Bounds on the magnetization of the Hubbard model on a chain with four-rings and four sites per cell at n = 1

Spin-½ electrons move on an infinite one-dimensional lattice with sites A, B, C and D in each cell. Each cell's bonds, with the far end's cell offset in brackets, are of five types:
  α: A–B
  β: A–D
  γ: C–D
  δ: A–A(1)
  ζ: B–D(1)
Coordination numbers are 4 for A, 2 for B, 1 for C, and 3 for D.

  H = −Σ_bonds t T_ij + Σ_sites (U/2) q_i²,

with T_ij = Σ_σ (c†_iσ c_jσ + h.c.) and q_i = n_i − 1. Here t = 1 and U = 4. There is n = 1 electron per site. Let m be twice the total Sᶻ per site, and e(m) the lowest energy per site at that m. How large can m be in a ground state, with and without a field term −b m?

Bounds are rounded outwards (lower ones down, upper ones up), the lines' intercepts down and trial values Φ up; a tiny safety margin can shift even round values. Percentages come from the printed numbers, and the percentage of saturation is rounded up.

Lower bounds come from Anderson's argument. In a symmetry-averaged state equivalent terms have equal means, so one cell of H − 2bSᶻ has the same mean as any cluster operator h with the same total coefficient for each type of term. That mean is at least the lowest level of h over all particle numbers, or the sum of these if several clusters share h. The coefficients are optimized on the sites A0 B0 A1 D1 (I) and B0 A1 C1 D1 (II), and then on A0 B0 A1 B1 C1 D1 A2, there with T_ij and S_i·S_j allowed on further pairs (S_i the spin at i), in 3 s a point. Sites are named by position, so B1 is site B of cell 1. Upper bounds are from matrix-product states of bond dimension up to 56. The gap between the two is given relative to the energy 0.623 that the lowest trial state gains over uncorrelated sites, filled at random so as to minimize just the on-site terms. These have energy 0.

At m = 1/4, with sites numbered from 1 as listed, the coefficients on four sites, at b = 0.14, round to
  h on I = −T_12 − 0.55 T_34 − T_13 − 0.6 T_24 + 1.06 q_1² + 0.97 q_3² + 1.89 q_2² − 0.11 q_4² − 0.39 Sᶻ_1 + 0.07 Sᶻ_3 − 0.26 Sᶻ_2 + 0.09 Sᶻ_4.
  h on II = −0.45 T_24 − T_34 − 0.4 T_14 − 0.03 q_2² + 0.11 q_1² + 2 q_3² + 2.11 q_4² + 0.04 Sᶻ_2 − 0.02 Sᶻ_1 − 0.28 Sᶻ_3 − 0.37 Sᶻ_4.
With 0, 1, 2, … electrons the lowest levels are about 3.81, 0.79, −1.36, −2.154, −2.161, −2.154, −1.36, 0.79, 3.81 on I; 4.19, 0.91, −0.91, −1.076, −1.076, −1.076, −0.91, 0.91, 4.19 on II. The proved minima give e ≥ [−2.1606 − 1.0762 + 0.14]/4 ≥ −0.775. A separate certificate, not shown, has less rounded coefficients, and its own minima over all particle numbers give −0.774.

At m = 5/6, the coefficients on four sites, at b = 1.89, round to
  h on I = −T_12 − T_34 − T_13 − T_24 + 0.93 q_1² + 1.07 q_3² + 2 q_2² + 2.02 q_4² − 1.88 Sᶻ_1 − 1.9 Sᶻ_3 − 3.78 Sᶻ_2 − 3.22 Sᶻ_4.
  h on II = −T_34 + 2 q_3² − 0.02 q_4² − 3.78 Sᶻ_3 − 0.56 Sᶻ_4.
The levels are about 6.02, 0.81, −2.40, −4.89, −5.390, −4.89, −2.40, 0.81, 6.02 on I; 1.98, −2.167, −2.170, −2.170, −2.170, −2.170, −2.170, −2.167, 1.98 on II. The proved minima give e ≥ [−5.3901 − 2.1701 + 1.89 × 10/3]/4 ≥ −0.316. A separate certificate with less rounded coefficients gives −0.315.

The table's other lower bounds, including all those on 7 sites, come from separate certificates that are not shown. Unless stated otherwise, what follows uses the better lower bound in each row. Full polarization is m = 1. Each certificate holds at every m, as a line of slope b below e(m).
m | lower bound, 4 sites | lower bound, 7 sites | upper bound | gap | the better bound's line
0 | −0.792 | −0.684 | −0.623 | 9.8% | −0.684
1/4 | −0.774 | −0.643 | −0.583 | 9.6% | −0.707 + 0.255m
1/2 | −0.708 | −0.547 | −0.508 | 6.3% | −0.819 + 0.543m
2/3 | −0.600 | −0.450 | −0.390 | 9.6% | −0.882 + 0.648m
3/4 | −0.472 | −0.387 | −0.321 | 11% | −1.041 + 0.871m
5/6 | −0.315 | −0.281 | −0.232 | 7.9% | −1.685 + 1.684m
The fully polarized state is a single product state, with e(1) = 0 exactly.

Without a field, no line may lie above a trial energy at the ground state's m. Here the state with m = 0 reaches −0.623, so m ≤ (−0.623 + 0.707)/0.255 ≤ 0.33. That is 33% of saturation at most. The lattice is bipartite with equal sublattices and half filled, so by Lieb's theorem finite periodic samples of even length have singlet ground states. By convexity and spin reversal e(0) is the minimum, so full polarization costs at least 0.000 + 0.623 = 0.623 and at most 0.000 + 0.684 = 0.684 per site. To beat the state with m = 5/6, saturation needs b ≥ (0.000 + 0.232)/(1/6) ≥ 1.392.

In a field, m minimizes e − bm. A line a + sm and a trial value Φ of e − bm then require a + (s − b)m ≤ Φ.
  At b = 0.3 the state with m = 1/4 reaches −0.658, so m ≤ (−0.658 + 0.882)/(0.648 − 0.3) ≤ 0.65.
  At b = 0.7 the state with m = 1/2 reaches −0.858, so m ≥ (−0.858 + 0.707)/(0.255 − 0.7) ≥ 0.33 and m ≤ (−0.858 + 1.685)/(1.684 − 0.7) ≤ 0.85.
  At b = 1 the state with m = 3/4 reaches −1.071, so m ≥ (−1.071 + 0.819)/(0.543 − 1) ≥ 0.55 and m ≤ (−1.071 + 1.685)/(1.684 − 1) ≤ 0.90.
  At b = 1.3 the state with m = 5/6 reaches −1.315, so m ≥ (−1.315 + 0.882)/(0.648 − 1.3) ≥ 0.66 and m ≤ (−1.315 + 1.685)/(1.684 − 1.3) ≤ 0.97.

Convexity also brackets the field that holds a given m between chords (lower limits under 0.01 are left out):
  m = 1/4: b ≤ (−0.508 + 0.643)/0.25 ≤ 0.54
  m = 1/2: b ≥ (−0.547 + 0.623)/0.5 ≥ 0.15 and b ≤ (−0.321 + 0.547)/0.25 ≤ 0.91
  m = 2/3: b ≥ (−0.450 + 0.508)/(1/6) ≥ 0.34 and b ≤ (−0.232 + 0.450)/(1/6) ≤ 1.31
  m = 3/4: b ≥ (−0.387 + 0.508)/0.25 ≥ 0.48 and b ≤ (0.000 + 0.387)/0.25 ≤ 1.55
  m = 5/6: b ≥ (−0.281 + 0.508)/(1/3) ≥ 0.68 and b ≤ (0.000 + 0.281)/(1/6) ≤ 1.69